A donor in a parabolic well and a perpendicular magnetic field

The confinement has ω_z = 2, and B = 0.5 lies along z. In effective atomic units and without spin, H = ½(p + A)² + 2z² − 1/r, with A = (−0.25y, 0.25x, 0). Enclose E, the lowest level with L_z = m = −1 and odd parity under z → −z, in the 3D continuum.

Bounds, including intermediate ones, are rounded outwards (lower ones down, upper ones up), and each ε up to which W ≥ 0 is proved is rounded down. Gaps and percentages come from the printed numbers.

In this sector H = H₀ − 1/r with H₀ = ½p² + 0.03125ρ² + 2z² − 0.25, where ρ² = x² + y². Its transverse frequency is 0.25. Its spectrum in the sector starts at E₀ = 2·0.25 + 1.5·2 − 0.25 = 3.25.

Dropping the harmonic terms leaves the Coulomb level n = 3, so E ≥ −1/18 − 0.25. By the diamagnetic inequality in the half-space z > 0, 0.125(p + A)² − 1/r ≥ −0.125/0.25. The rest of H is at least 2.7855, so E ≥ 2.2855. The tangent 0.03125ρ² ≥ 0.2384 − 0.455/ρ² turns |m| = 1 into 0.3 and n into 2.3, so dropping the well in z, E ≥ −0.1062. Giving 0.085p² to the attraction puts its level n = 3 at −(1/18)/0.17. Then H₀ − 0.085p² starts at 3.5·√0.83 − 0.25 ≥ 2.9386. Together, E ≥ 2.6118. From above, the trial function r² e^(−λr) with nℓ = 3d has ⟨H⟩ = 0.5λ² − (1/3)λ − 0.25 + 12.25/λ², and λ = 2.3 gives E ≤ 3.9441.

To prove E ≥ ε, show that H − ε has no negative eigenvalue. For a share t of the kinetic energy, write H − ε = [t(p² + λ²)/2 − 1/r] + W. The bracket is diagonal in the Sturmians, which are Coulomb functions with the common exponent λ and ⟨1/r⟩ = 1. Its entries are tλn − 1, with n = radial nodes + ℓ + 1, so only the first few are negative. If W ≥ 0, then W ≥ WP(PWP)⁻¹PW for any projector P (Aronszajn), and with P on a few Sturmians that leaves a finite matrix. For one function φ, with w = ⟨s, Wφ⟩ on each Sturmian s, the determinant changes sign, so that one negative eigenvalue is lifted, if ⟨φ, Wφ⟩ + Σw²/(tλn − 1) < 0. Sturmians left out of a table have w = 0.

Take t = 0.112, λ = 2.5 and ε = 2.69. Then H₀ − 0.056p² starts at 3.5·√0.888 − 0.25 ≥ 3.0481. That is at least ε + tλ²/2 = 3.04, so W ≥ 0. For the single Sturmian φ with nℓ = 3d,
  Wφ = [6.66/r − 6.065 + 0.03125ρ² + 2z²]φ.
The table has each operator's element between s and φ at λ = 1. By scaling, w is their sum with the weights −6.065/2.5 = −2.426, 0.03125/2.5³ = 0.002 and 2/2.5³ = 0.128, plus 6.66 for s = φ.
s (nℓ) | overlap | ρ² | z² | w | tλn − 1 | w²/(tλn − 1)
3d | 3 | 24 | 18 | 1.734 | −0.16 | −18.79
4d | −√6/2 | −12√6 | −9√6 | 0.09063 | 0.12 | 0.06845
5d | 0 | 24√21/7 | 18√21/7 | 1.540 | 0.4 | 5.929
5g | 0 | −30√14/7 | 30√14/7 | 2.020 | 0.4 | 10.20
6d | 0 | −6√14/7 | −9√14/14 | −0.3143 | 0.68 | 0.1453
6g | 0 | 6√35/7 | −6√35/7 | −0.6389 | 0.68 | 0.6003
The last column and ⟨φ, Wφ⟩ = 1.734 add up to −0.11 < 0. That lifts the bracket's only negative entry, so E ≥ 2.69.

Now P takes all Sturmians with n ≤ N. The upper bound is Rayleigh–Ritz's in the same shells, with its own λ, and both are checked in interval arithmetic.
N | functions | λ | t | lower | upper | gap/binding | seconds, given λ
3 | 1 | 2.6 | 0.106 | 2.70 | 4.0 | 3.0 | 0.01
4 | 2 | 2.1 | 0.131 | 2.72 | 3.75 | 2.3 | 0.01
5 | 4 | 2.8 | 0.086 | 2.751 | 3.19 | 1.0 | 0.009
7 | 9 | 2.8 | 0.0822 | 2.778 | 2.96 | 0.41 | 0.01
9 | 16 | 2.5 | 0.092 | 2.796 | 2.871 | 0.17 | 0.01
12 | 30 | 3 | 0.0704 | 2.8072 | 2.829 | 0.050 | 0.02
16 | 56 | 4 | 0.04503 | 2.81002 | 2.8126 | 0.0059 | 0.03
22 | 110 | 4 | 0.04499 | 2.810437 | 2.810501 | 1.5e-4 | 0.05
30 | 210 | 5 | 0.03081 | 2.8104434 | 2.81044882 | 1.2e-5 | 0.2
42 | 420 | 5 | 0.03 | 2.8104485492 | 2.8104485527 | 8.0e-9 | 0.2
The binding energy obeys 0.4395514473 ≤ E₀ − E ≤ 0.4395514508, and relative gaps use its lower end. The earlier lower bounds fall short of the best upper one by 709% (free atom), 119% (diamagnetic inequality), 664% (tangent), 45% (shared kinetic energy) and 27% (one-function projection). For a host like InP (mass 0.08, permittivity 12.5) the energy unit is 13.9 meV, so this level lies about 6.11 meV below E₀ at 4.81 T.

Keeping only the lowest angular momenta, at N = 30 and the same λ, with t searched afresh:
max ℓ | its weight in ψ at N = 42 (uncertified) | lower | upper
2 | 0.5620 | 2.65 | 3.68
4 | 0.2904 | 2.750 | 3.13
6 | 0.1034 | 2.787 | 2.94
8 | 0.0318 | 2.8008 | 2.859
10 | 0.0090 | 2.8070 | 2.829

At N = 30 and λ = 5, a small t leaves more Sturmians with tλn < 1, and a large t makes W ≥ 0 fail sooner:
t | 1/(tλ) | W ≥ 0 is proved up to ε = | lower
0.003 | 66.7 | 3.2072 | none found
0.008 | 25.0 | 3.1359 | 2.81028
0.02 | 10.0 | 2.9648 | 2.810432
0.03081 | 6.49 | 2.8105 | 2.8104434
0.061 | 3.28 | 2.3790 | 2.378

The best Ritz function's moments (uncertified), with the first trial's in brackets, are ⟨1/r⟩ ≈ 0.480 (0.767), ⟨ρ²⟩ ≈ 5.56 (1.51) and ⟨z²⟩ ≈ 0.738 (1.13).

Other levels, bounded the same way:
sector | level | lower | upper | level − E ≥ | ≤
m = 0, even in z | 1 | 0.18826 | 0.18827 | −2.62219 | −2.62217
m = 0, odd in z | 1 | 2.53546 | 2.53548 | −0.27499 | −0.27496
m = −1, even in z | 1 | 0.76280 | 0.76282 | −2.04765 | −2.04762

Varying B:
B | E₀ | binding at least | at most
0.175 | 3.0875 | 0.31053 | 0.31055
0.35 | 3.175 | 0.38877 | 0.38878
0.5 | 3.25 | 0.43955 | 0.43956
0.7 | 3.35 | 0.49417 | 0.49419